Be³⁺ in a spherical cavity with a screening cloud: local-energy bounds

In atomic units, H = −½∇² − 4/r + 24 − 128r² acts in the 3D continuum region r < 0.25, with ψ = 0 at r = 0.25. The terms after the first two are the potential of a uniform cloud of charge −4 that fills the ball. Bound E, the lowest level with ℓ = 0, from both sides. Levels are counted within that sector.

Bounds, including intermediate ones, are rounded outwards (lower ones down, upper ones up). Gaps and shortfalls come from the printed numbers.

The terms 24 − 128r² are at least 16. Removing the wall at r = 0.25 lowers every level, to the Coulomb level n = 1, so E ≥ −4²/(2·1²) + 16 = 8.000. A share 0.32 of the kinetic energy holds −4/r above its level n = 1, −8/0.32. The other 0.68 sees the empty cavity, whose lowest level exceeds 78.95, so E ≥ 0.68·78.95 − 8/0.32 + 16 ≥ 44.68. The tangent 4/r ≤ (3/32)/r² + 128/3 turns the empty cavity's Bessel order 1/2 into 1/4. That function's first positive zero exceeds 2.78, so E ≥ 2.78²/0.125 − 128/3 + 16 ≥ 35.16.

Put r = 0.25x and write the radial function as f(x). On 0 < x < 1,
  Hf = [−8x f″ − 16f′ − (16 − 24x + 8x³)f]/x.
The boundary condition is f(1) = 0. If f > 0 inside, E lies between the extremes of the local energy e = Hf/f (Barta). For e to stay finite, f needs f′(0) = −f(0) (the cusp) and f″(1) = −2f′(1).

For f = a₀ + a₁x + a₂x² + a₃x³ that means a₀ + a₁ = 0, a₀ + a₁ + a₂ + a₃ = 0 and a₁ + 3a₂ + 6a₃ = 0, so f = 3 − 3x − x² + x³ = (1 − x)(3 − x²). Then e = (168 + 16x − 48x² + 8x⁴)/(3 − x²), which is least at x = 0 and greatest at x = 1, so 56 ≤ E ≤ 72.

Degree 4 allows:
  f = (1 − x)(11 − 5x² + x³) = 11 − 11x − 5x² + 6x³ − x⁴,
  f′ = −11 − 10x + 18x² − 4x³,
  f″ = −10 + 36x − 12x²,
  x·Hf = 680x − 760x² − 144x³ + 248x⁴ + 16x⁵ − 48x⁶ + 8x⁷,
  e = (680 − 80x − 224x² + 24x³ + 40x⁴ − 8x⁵)/(11 − 5x² + x³).
Expand both polynomials in x^j(1 − x)^(5 − j):
j | numerator | denominator | ratio
0 | 680 | 11 | 61.82
1 | 3320 | 55 | 60.36
2 | 6256 | 105 | 59.58
3 | 5672 | 96 | 59.08
4 | 2496 | 42 | 59.43
5 | 432 | 7 | 61.71
The denominators are positive, so f has no other zero and e is a weighted mean of the ratios. Rows 3 and 0 prove 59.08 ≤ E ≤ 61.82.

Degree 6 does better:
  f = (1 − x)(346 − 144x² + 11x³ + 6x⁴ + 2x⁵) = 346 − 346x − 144x² + 155x³ − 5x⁴ − 4x⁵ − 2x⁶,
  f′ = −346 − 288x + 465x² − 20x³ − 20x⁴ − 12x⁵,
  f″ = −288 + 930x − 60x² − 80x³ − 60x⁴,
  x·Hf = 20752x − 20880x² − 7904x³ + 7528x⁴ + 1768x⁵ − 1304x⁶ − 8x⁷ + 32x⁸ + 16x⁹,
  e = (20752 − 128x − 8032x² − 504x³ + 1264x⁴ − 40x⁵ − 48x⁶ − 16x⁷)/(346 − 144x² + 11x³ + 6x⁴ + 2x⁵).
Expand both polynomials in x^j(1 − x)^(7 − j):
j | numerator | denominator | ratio
0 | 20752 | 346 | 59.9769
1 | 145136 | 2422 | 59.9240
2 | 426992 | 7122 | 59.9539
3 | 683736 | 11401 | 59.9716
4 | 642688 | 10720 | 59.9522
5 | 354280 | 5912 | 59.9256
6 | 105984 | 1768 | 59.9457
7 | 13248 | 221 | 59.9457
Rows 1 and 0 prove 59.9240 ≤ E ≤ 59.9769. Subdivision sharpens that to 59.9415 ≤ E ≤ 59.9769, with e least near x = 0.81.

The next level in the sector is Δ ≈ 227 higher. Polynomials fitted to flatten e about a numerical solution's energy, checked exactly, give:
degree | lower | upper | gap/Δ | seconds
5 | 59.86 | 60.03 | 7.5e-4 | 0.008
7 | 59.9469 | 59.9528 | 2.6e-5 | 0.01
9 | 59.9498870 | 59.9498970 | 4.4e-8 | 0.01

At E ≈ 59.9499 the eigenfunction's series begins 1 − x − 0.416x² + 0.444x³ − 9.90e-4 x⁴ − 0.0331x⁵, and f/346 begins 1 − x − 0.416x² + 0.448x³ − 0.0145x⁴ − 0.0116x⁵. The printed f of degree 6 has ⟨r⟩ ≈ 0.1177, against 0.1177 for the eigenfunction (both uncertified). Its bounds are 1.6e-4 Δ apart, while its mean energy agrees with E to 1e-8 Δ. The comparison bounds fall short of the best upper bound by 0.23 Δ (free atom), 0.067 Δ (shared kinetic energy) and 0.11 Δ (inverse-square tangent).

The sector's lowest level of H + g/r is concave in g, with slope ⟨1/r⟩. Local-energy bounds put it above 70.53 at g = 1, above 49.05 at g = −1 and below 59.95 at g = 0. The two chords give 10.58 ≤ ⟨1/r⟩ ≤ 10.90.